Degenerate orbitals and ferromagnetism on a graph of five sites and seven bonds

N electrons have the one-particle Hamiltonian T for each spin, and a repulsion U > 0 on every site. Find the lowest eigenvalue E₀ and all ground states for
  (a) T = (c₁†c₂ − c₂†c₃ − c₂†c₄ + c₂†c₅ + c₃†c₄ − c₃†c₅ − c₄†c₅ + h.c.) + c₂†c₂; N = 3
  (b) T = (2c₁†c₂ + 4c₂†c₃ + 2c₂†c₄ + 4c₂†c₅ + 2c₃†c₄ + 4c₃†c₅ + 2c₄†c₅ + h.c.) + 7c₂†c₂ + 3c₃†c₃ + 3c₅†c₅; N = 3
  (c) T = (−c₁†c₂ + 2c₂†c₃ − c₂†c₄ + c₂†c₅ − 2c₃†c₄ + 2c₃†c₅ − c₄†c₅ + h.c.) + c₂†c₂ + 3c₃†c₃; N = 3
  (d) T = (−c₁†c₂ + 4c₂†c₃ + 2c₂†c₄ + 2c₂†c₅ + 2c₃†c₄ + 2c₃†c₅ + c₄†c₅ + h.c.) + 4c₂†c₂ + 3c₃†c₃; N = 3

(a) With b = c₁ + c₂, c₂ − c₃ − c₄ + c₅, Σ b†b has T's hoppings and the diagonal (1, 2, 1, 1, 1). So T = Σ b†b − Σ c†c, and as the squares and the repulsion are nonnegative, E₀ ≥ −N = −3. Equality requires that no site is doubly occupied, and that all electrons are in orbitals that every b annihilates. These are spanned by
  φ₁ = (−1, 1, 1, 0, 0)
  φ₂ = (−1, 1, 0, 1, 0)
  φ₃ = (1, −1, 0, 0, 1)
Filling each with spin up reaches the bound. Sites 3, 4 and 5 belong to one orbital each, so in a ground state each orbital has just one electron. Where two orbitals overlap, avoiding double occupancy then makes their spins symmetric (Mielke and Tasaki). Some of the overlaps link φ₁ and φ₂ at site 1; φ₁ and φ₃ at site 1, so the ground states are one multiplet of spin 3/2, at E₀ = −3.

(b) With b = c₁ + 2c₂, 2c₂ + 2c₃ + c₄ + 2c₅, Σ b†b has T's hoppings and the diagonal (1, 8, 4, 1, 4). So T = Σ b†b − Σ c†c, and E₀ ≥ −N = −3. The null orbitals are
  φ₁ = (2, −1, 1, 0, 0)
  φ₂ = (2, −1, 0, 2, 0)
  φ₃ = (2, −1, 0, 0, 1)
Sites 3, 4 and 5 belong to one orbital each. Some of the overlaps link φ₁ and φ₂ at site 1; φ₁ and φ₃ at site 1, so the ground states are one multiplet of spin 3/2, at E₀ = −3.

(c) With b = c₁ − c₂, c₂ + 2c₃ − c₄ + c₅, Σ b†b has T's hoppings and the diagonal (1, 2, 4, 1, 1). So T = Σ b†b − Σ c†c, and E₀ ≥ −N = −3. The null orbitals are
  φ₁ = (−2, −2, 1, 0, 0)
  φ₂ = (1, 1, 0, 1, 0)
  φ₃ = (−1, −1, 0, 0, 1)
Sites 3, 4 and 5 belong to one orbital each. Some of the overlaps link φ₁ and φ₂ at site 1; φ₁ and φ₃ at site 1, so the ground states are one multiplet of spin 3/2, at E₀ = −3.

(d) With b = c₁ − c₂, 2c₂ + 2c₃ + c₄ + c₅, Σ b†b has T's hoppings and the diagonal (1, 5, 4, 1, 1). So T = Σ b†b − Σ c†c, and E₀ ≥ −N = −3. The null orbitals are
  φ₁ = (−1, −1, 1, 0, 0)
  φ₂ = (−1, −1, 0, 2, 0)
  φ₃ = (−1, −1, 0, 0, 2)
Sites 3, 4 and 5 belong to one orbital each. Some of the overlaps link φ₁ and φ₂ at site 1; φ₁ and φ₃ at site 1, so the ground states are one multiplet of spin 3/2, at E₀ = −3.